Anisotropic three-photon Rabi model with a Kerr term: lowest level of a sector

A doublet (σz = ±1, σ₊ = σ₋† = |↑⟩⟨↓|) couples to an untruncated oscillator a. In units of a's quantum,
H = a†a + 0.25σz + 0.25a†²a² + 0.15(a³σ₊ + a†³σ₋) + 0.02(a†³σ₊ + a³σ₋).
Enclose the lowest energy E among the states that H connects to |0,↓⟩ (no quanta).

Bounds are rounded outwards (lower ones down, upper ones up). Gaps, misses and percentage errors come from the printed numbers.

a³σ₊ annihilates |0,↓⟩, and a†³σ₊ and a†³σ₋ alternately generate |0,↓⟩, |3,↑⟩, |6,↓⟩, |9,↑⟩, |12,↓⟩, …. In this chain d(n) = ⟨n|H|n⟩ and β(n) = ⟨n−1|H|n⟩², counting sites from 0.
|6j,↓⟩: d(2j) = 6j − 0.25 + 0.25(6j)(6j−1) = 9j² + 4.5j − 0.25, β(2j) = 0.0225(6j)(6j−1)(6j−2).
|6j+3,↑⟩: d(2j+1) = (6j+3) + 0.25 + 0.25(6j+3)(6j+2) = 9j² + 13.5j + 4.75, β(2j+1) = 0.0004(6j+3)(6j+2)(6j+1).
Thus d = −0.25, 4.75, 13.25, 27.25, 44.75, 67.75, 94.25, 126.25, … and β = 0, 0.0024, 2.7, 0.2016, 29.7, 1.092, 110.16, 3.192, ….

For any weight q > 0, a link can lower the energy by at most qψ(n)² + (β/q)ψ(n−1)², by a completed square. So H ≥ diag R, with R(n) = d(n) − q(n) − β(n+1)/q(n+1) and q(0) = 0. The weights q(2j) = 0.25(6j)(6j−1) and q(2j+1) = 0.25(6j+3)(6j+2) give
R(2j) = 9j² + 4.5j − 0.25 − 0.25(6j)(6j−1) − 0.0016(6j+1) = 5.9904j − 0.2516,
R(2j+1) = 9j² + 13.5j + 4.75 − 0.25(6j+3)(6j+2) − 0.09(6j+4) = 5.46j + 2.89.
So R = −0.2516, 2.89, 5.7388, 8.35, 11.7292, … and E ≥ R(0) = −0.2516.

Now keep sites 0 to 3 exact. Beyond site 3, R(n) ≥ R(4) = 11.7292 ≥ x = −0.2506, so there the pivots of H − x, eliminated inwards by p(n) = d(n) − x − β(n+1)/p(n+1), are at least q(n). From q(4) = 33, rounding down:
p(3): 27.5006 − 29.7/33 → 26.6006
p(2): 13.5006 − 0.2016/26.6006 → 13.493
p(1): 5.0006 − 2.7/13.493 → 4.8004
p(0): 0.0006 − 0.0024/4.8004 → 0.0001
All are positive, so E ≥ −0.2506. The state ψ = (100, −1) has Σψ² = 10001 and Σdψ² = −2500 + 4.75 = −2495.25, and the links subtract 2(100√0.0024) ≥ 9.7, so ⟨H⟩ ≤ (−2495.25 − 9.7)/10001 ≤ −0.2504.

The coupling lowers the level by S = d(0) − E ≈ 5.00e-4. Each row is a separate certificate, whose pivots keep more digits than the worked ones.
last site kept | lower (pivots) | upper (chain cut there) | gap/S | time
1 | −0.250518 | −0.250479 | 0.078 | 10 ms
2 | −0.250499965 | −0.250499947 | 3.6e-5 | 10 ms
3 | −0.2504999589 | −0.2504999584 | 1.0e-6 | 7 ms

The bound −0.2516 misses by 220% of S, of which 31% is ⟨R⟩ − R(0) and 69% the dropped squares. Uncertified, ⟨a†a⟩ ≈ 3.22e-4 and ⟨σz⟩ ≈ −1.000.

Second-order perturbation theory about site 0 gives −0.25 − 0.0024/5 ≈ −0.25048000, which is too high by 4.0% of S. Fourth order adds (0.0024/5²)(0.0024/5 − 2.7/13.5) ≈ −0.00001915, and the sum, −0.25049915, is too high by 0.16% of S. Without the odd links (rotating-wave approximation) the lowest level is the unpaired |0,↓⟩, at −0.25, which is too high by 100% of S.

With the couplings scaled by λ, new round weights, and the miss and S taken from each row's upper bound:
λ | bound from the least R | E | its miss/S
0.25 | −0.2501000 | [−0.2500301, −0.2500300] | 233%
0.5 | −0.250400 | [−0.250122, −0.250121] | 231%
1.5 | −0.25360 | [−0.25119, −0.25118] | 205%
2 | −0.25640 | [−0.25229, −0.25228] | 181%
3 | −0.26440 | [−0.25676, −0.25675] | 113%